Weighted cluster bounds for the t–J model on the two-leg ladder at n = 3/8

Spin-½ electrons move on an infinite one-dimensional lattice with sites A and B in each cell, and the operators c are projected so that no site is doubly occupied. Each cell's bonds, with the far end's cell offset in brackets, are of two types:
  α (legs): A–A(1), B–B(1), with t = 1, J = 0.3
  β (rungs): A–B, with t = 0.5, J = 0.07
Each site has three bonds.

  H = Σ_bonds [−t T_ij + J(S_i·S_j − (1/4) n_i n_j)],

with T_ij = Σ_σ (c†_iσ c_jσ + h.c.), n_i = n_i↑ + n_i↓ and S_i the spin at i. There are n = 3/8 electrons per site, or 3/4 per cell, and e is the ground-state energy per site. How well do clusters of 2 to 10 sites bound e from below?

Bounds are rounded outwards (lower ones down, upper ones up). Unless stated otherwise, gaps and percentages come from the printed numbers.

Single bonds. Sharing each site's terms equally among its bonds writes H − μ Σ n_i, with μ = −1.5, as a sum of two-site operators h.
  α, 2 per cell: h = −T_12 + 0.3 S_1·S_2 − 0.075 n_1 n_2 + 0.5(n_1 + n_2). With N = 0 to 2 electrons the lowest levels are 0, −0.5 and 0.7.
  β, 1 per cell: h = −0.5 T_12 + 0.07 S_1·S_2 − 0.0175 n_1 n_2 + 0.5(n_1 + n_2). The levels are 0, 0 and 0.93.
A cell has ⟨Σ n_i⟩ = 0.75, so e ≥ [2 × (−0.5) + 0 − 1.5 × 0.75]/2 = −1.0625.

Upper bounds come from trial states. Uncorrelated sites, filled at random, have energy about −0.0118. A Fermi sea with one fixed spin direction on each site (a net spin of 0.19 per site) gives e ≤ −0.6098. Matrix-product states of bond dimension 16, 40 and 100 give e ≤ −0.6447, −0.6529 and −0.6547. A gap is the distance from a lower bound to −0.6547, relative to the energy −0.0118 + 0.6547 = 0.6429 gained over the uncorrelated sites.

Anderson's clusters. Averaging a ground state over the lattice's symmetries keeps its energy and gives equivalent terms equal means. All sites are equivalent. So if a cluster operator h has the same total coefficient, for each type of term, as one cell of H − μ Σ n_i, then 2e − 0.75μ = ⟨h⟩, which is at least the lowest level λ of h over all sectors of particle number and Sᶻ. Each bound has its own best μ, and a cluster's means refer to a mixture of the lowest states of h with the right density. The table gives the lower bound on e when each total is shared equally, and when the shares are optimized. Sites are named by position, so B1 is site B of cell 1.
row | sites | shape | bonds | largest sector | equal weights | optimized | gap | seconds
(a) | A0 B0 A1 | path | 1α 1β | 6 | −1.0343 | −0.8951 | 37% | <0.1
(b) | A0 B0 A1 B1 | 4-ring | 2α 2β | 12 | −0.8346 | −0.8346 | 28% | <0.1
(c) | A0 A1 B1 A2 | star | 2α 1β | 12 | −0.8250 | −0.7856 | 20% | <0.1
(d) | A0 B0 A1 B1 A2 | 4-ring, one dangling site | 3α 2β | 30 | −0.8240 | −0.7850 | 20% | 0.1
(e) | A0 B0 A1 B1 A2 B2 | two 4-rings | 4α 3β | 90 | −0.7706 | −0.7489 | 15% | <0.1
(f) | A0 B0 A1 B1 A2 B2 A3 | two 4-rings, one dangling site | 5α 3β | 210 | −0.7464 | −0.7184 | 9.9% | 0.4
(g) | A0 B0 A1 B1 A2 B2 A3 B3 | three 4-rings | 6α 4β | 560 | −0.7176 | −0.6952 | 6.3% | 0.3
(h) | A0 B0 A1 B1 A2 B2 A3 B3 A4 | three 4-rings, one dangling site | 7α 4β | 1680 | −0.7173 | −0.6922 | 5.8% | 2
(i) | A0 B0 A1 B1 A2 B2 A3 B3 A4 B4 | four 4-rings | 8α 5β | 4200 | −0.7142 | −0.6871 | 5.0% | 2
Optimized, (g) with 8 sites beats every equal-weight row. At equal size, optimized (c) beats (b) despite having fewer bonds.

Number the sites as listed, from 1. Row (a) has bonds α 13, β 12. Its optimized weights, at μ = −1.45, round to
  h = −2 T_13 − 0.5 T_12 + 0.6 S_1·S_3 + 0.07 S_1·S_2 − 0.15 n_1 n_3 − 0.0175 n_1 n_2 + 1.71 n_1 − 0.14 n_2 + 1.33 n_3.
With 0, 1, 2, … electrons the lowest levels are about 0.00, −0.702, −0.704, 2.28. The proved minimum gives e ≥ [−0.7043 − 1.45 × 0.75]/2 = −0.8959. A separate certificate, not shown, has less rounded coefficients, and its own minimum over all particle numbers gives −0.8951.

Row (d) has bonds α 13 24 35, β 12 34. Its optimized weights, at μ = −1.009, round to
  h = −0.658 T_13 − 0.274 T_24 − 1.068 T_35 + 0.055 T_12 − 0.555 T_34 − 0.113 S_1·S_3 + 0.421 S_2·S_4 + 0.292 S_3·S_5 + 0.072 S_1·S_2 − 0.002 S_3·S_4 + 0.393 n_1 n_3 − 0.357 n_2 n_4 − 0.186 n_3 n_5 + 0.014 n_1 n_2 − 0.0315 n_3 n_4 − 0.009 n_1 + 0.282 n_2 + 0.914 n_3 + 0.421 n_4 + 0.41 n_5.
The levels are about 0.00, −0.813, −0.813, −0.812, −0.57, 1.31. The proved minimum gives e ≥ [−0.8132 − 1.009 × 0.75]/2 ≥ −0.7850.

Row (e) has bonds α 13 24 35 46, β 12 34 56. Its optimized weights, at μ = −0.5, round to
  h = −2(T_13 + T_24 + T_35 + T_46)/4 − 0.2(T_12 + T_56)/2 − 0.3 T_34 + 0.6(S_1·S_3 + S_2·S_4 + S_3·S_5 + S_4·S_6)/4 + 0.37(S_1·S_2 + S_5·S_6)/2 − 0.3 S_3·S_4 − 0.15(n_1 n_3 + n_2 n_4 + n_3 n_5 + n_4 n_6)/4 + 0.15(n_1 n_2 + n_5 n_6)/2 − 0.1675 n_3 n_4 + 0.18(n_1 + n_2 + n_5 + n_6)/4 + 0.82(n_3 + n_4)/2.
The levels are about 0.00, −0.68, −1.123, −1.121, −1.117, −0.41, 0.41. The proved minimum gives e ≥ [−1.1233 − 0.5 × 0.75]/2 ≥ −0.7492. A separate certificate with less rounded coefficients gives −0.7489.

Row (g) has bonds α 13 24 35 46 57 68, β 12 34 56 78. In its certificate, at μ = −0.83, h is the sum over rows of the coefficient times the average of the operators.
operators | equal share | mean at equal shares (uncertified) | optimized coefficient, rounded
T_ij on α bonds, total −2:
  T_13, T_24, T_57, T_68 | 2/3 | 0.63 | −1.09
  T_35, T_46 | 1/3 | 0.54 | −0.91
T_ij on β bonds, total −0.5:
  T_12, T_78 | 1/2 | 0.46 | −0.06
  T_34, T_56 | 1/2 | 0.38 | −0.44
S_i·S_j on α bonds, total 0.6:
  S_1·S_3, S_2·S_4, S_5·S_7, S_6·S_8 | 2/3 | −0.01 | 0.48
  S_3·S_5, S_4·S_6 | 1/3 | 0.01 | 0.12
n_i n_j on α bonds, total −0.15:
  n_1 n_3, n_2 n_4, n_5 n_7, n_6 n_8 | 2/3 | 0.04 | −0.07
  n_3 n_5, n_4 n_6 | 1/3 | 0.10 | −0.08
S_i·S_j on β bonds, total 0.07:
  S_1·S_2, S_7·S_8 | 1/2 | −0.04 | −0.04
  S_3·S_4, S_5·S_6 | 1/2 | −0.11 | 0.11
n_i n_j on β bonds, total −0.0175:
  n_1 n_2, n_7 n_8 | 1/2 | 0.06 | −0.1075
  n_3 n_4, n_5 n_6 | 1/2 | 0.15 | 0.09
n_i, total 1.66:
  n_1, n_2, n_7, n_8 | 1/2 | 0.34 | 0.42
  n_3, n_4, n_5, n_6 | 1/2 | 0.41 | 1.24
The levels are about 0.00, −0.50, −0.768, −0.769, −0.768, −0.62, −0.36, 0.25, 1.12. The proved minimum gives e ≥ [−0.7691 − 0.83 × 0.75]/2 = −0.6958. A separate certificate with less rounded coefficients gives −0.6952. Equal weights let ⟨n_3 n_4⟩ exceed ⟨n_1 n_2⟩ by 0.09, and the optimum brings both to about 0.11.

Reweighting (g) gains 0.0224, or 36% of its gap at equal weights. By the unrounded bounds of separate runs, reweighting only n_i n_j gives 59% of that gain, only S_i·S_j gives 31%, only T_ij gives 29% and only n_i gives 18%. Reweighting all but n_i n_j gives 99%, all but S_i·S_j gives 99%, all but T_ij gives 75% and all but n_i gives 93%.

The gap 0.0405 of (g) splits among the terms of H by the difference of their uncertified means:
term | coefficient per site | mean in the bound | in the best trial state | part of the gap
T_ij on α bonds | −1 | 0.5820 | 0.5365 | 0.046
T_ij on β bonds | −0.25 | 0.4038 | 0.4246 | −0.005
S_i·S_j on α bonds | 0.3 | −0.0141 | −0.0094 | 0.001
n_i n_j on α bonds | −0.075 | 0.0620 | 0.0741 | −0.001
S_i·S_j on β bonds | 0.035 | −0.0676 | −0.0774 | −0.0003
n_i n_j on β bonds | −7/800 | 0.1128 | 0.1138 | −0.000009

Result: −0.6871 ≤ e ≤ −0.6547, a gap of 5.0%. The lower bound comes from row (i), by a separate certificate that is not shown. The best mean-field energy found, −0.6098, is too high by 0.0449 to 0.0773.